Torsional levels of chlorine peroxide

Let φ be the Cl–O–O–Cl dihedral angle of chlorine peroxide (SMILES ClOOCl). In cm⁻¹, on 2π-periodic functions,

H = −(d/dφ)F(d/dφ) + V, F = 1.51 + 0.86 cos φ + 0.72 cos 2φ + 0.32 cos 3φ + 0.14 cos 4φ,
V = 955 + 482 cos φ + 846 cos 2φ + 317 cos 3φ − 65 cos 4φ − 56 cos 5φ − 19 cos 6φ.

V was fitted to MP2/def2-TZVPP energies along a relaxed scan (rms error 2 cm⁻¹), and F to the inverse reduced moment of inertia; the rounded numbers define H. Let E₀ < E₁ < … be the levels whose states are even in φ. Bound the ground level E₀ and the spacings above it, and find what they prove about the shape of chlorine peroxide. All claims are about this model, not about experiment.

Bounds, including derived ones, the tabulated min U and any figure marked "at least" or "at most", are rounded outwards (lower ones down, upper ones up). Percentages come from the printed numbers.

Between 0° and 180°, V peaks at 0° (2460.0) and 162° (980.5). The well at 81° has V = 0.8593 and V″ = 5840.986, so its harmonic quantum is √(2·0.9274983·5840.986) = 104.0914 and its harmonic ground level 52.9050. The well at 180° has V = 974.0000 and V″ = 275.0000, so its harmonic quantum is √(2·1.190000·275.0000) = 25.5832 and its harmonic ground level 986.7916.

For any S(φ), Barta's inequality with exp S gives E₀ ≥ min U, where U = V − (FS′)′ − FS′². A cosine series S makes U a polynomial in cos φ, whose minimum is checked by Sturm's theorem.

S = 6.7 cos φ − 11.3 cos 2φ gives U ≈ 602.3 + 516.8 cos φ + 736.1 cos 2φ + 160.7 cos 3φ + 220.7 cos 4φ − 2.2 cos 5φ + 40.8 cos 6φ + 30.3 cos 7φ + 17.9 cos 8φ, with the minima 41.5 at 80° and 44.0 at 120°.

S = 2.486 cos φ − 12.208 cos 2φ − 1.747 cos 3φ gives a U with the minima 51.02 at 43°, 50.83 at 81° and 50.86 at 102°.

S = −2.4964 cos φ − 8.5558 cos 2φ − 3.3845 cos 3φ + 0.7817 cos 4φ gives a U with the minima 52.604 at 52°, 52.585 at 78° and 52.584 at 88°.

cosines in S | best min U found | distance to the upper bound 52.918876, relative to the zero-point energy 52.1 | time
1 | 0.8 | 100% | 70 ms
2 | 41.5 | 22% | 100 ms
3 | 50.8 | 4.1% | 200 ms
4 | 52.58 | 0.65% | 200 ms
6 | 52.9115 | 0.014% | 300 ms
8 | 52.91795 | 0.0018% | 1.1 s

Excited levels need another argument. Keep cos mφ for m ≤ M. Within the omitted waves H ≥ 0.92m², and only the first 6 of them couple back, so a finite matrix bounds every level from below. That floor passes E₁₂ only from m ≈ √(983.0/0.92) = 32.7. The upper ends are Ritz values, and the results after this table use M = 64. Rows that would repeat the one above are left out.

M | E₀ | E₁₂ | time
16 | [−162, 55] | [529, 1317] | 20 ms
24 | [22, 53] | [773, 1041] | 20 ms
32 | [52.91878, 52.91889] | [934, 987] | 30 ms
40 | [52.918875, 52.918876] | [959, 984] | 40 ms
48 | [52.918875, 52.918876] | [982.79, 983.02] | 50 ms
56 | [52.918875, 52.918876] | [983.012017, 983.012018] | 70 ms

In this table Barta's bound with 4 cosines is passed at M = 32. The lowest harmonic level, 52.9050, is too low by at least 0.013.

With E₁ in [154.5002, 154.5003], the spacing E₁ − E₀ is 101.58 to 101.59. The same truncation works in the other sector, where the bounds are subtracted before rounding. Among sin mφ, the lowest level is at most 2×10⁻⁸ above E₀. E₀ is about 927.6 below the lowest peak, at 162°.

Which levels belong to the well at 180°? A Ritz vector's residual, over the certified distance to the neighbouring levels, bounds the error in any probability (Davis–Kahan), here by 3×10⁻⁵. The weights from 162° to 180°, with its symmetric images, are:

level | energy | weight
E₀ | [52.918875, 52.918876] | ≤ 0.001
E₁ | [154.5002, 154.5003] | ≤ 0.001
E₂ | [253.3744, 253.3745] | ≤ 0.001
E₉ | [842.7216, 842.7217] | ≤ 0.001
E₁₀ | [905.9964, 905.9965] | ≤ 0.001
E₁₁ | [959.2074, 959.2075] | [0.026, 0.027]
E₁₂ | [983.012017, 983.012018] | [0.685, 0.686]

The omitted levels, E₃ to E₈, have weights of at most 0.001. So E₁₂ is the first of these levels to lie mostly in that range. But it is above the well's rim, 980.5, so it is not a separate conformer.

Gaps and ratios use the printed bounds unless stated. Intermediate decimals and uncertified values are each rounded from full precision.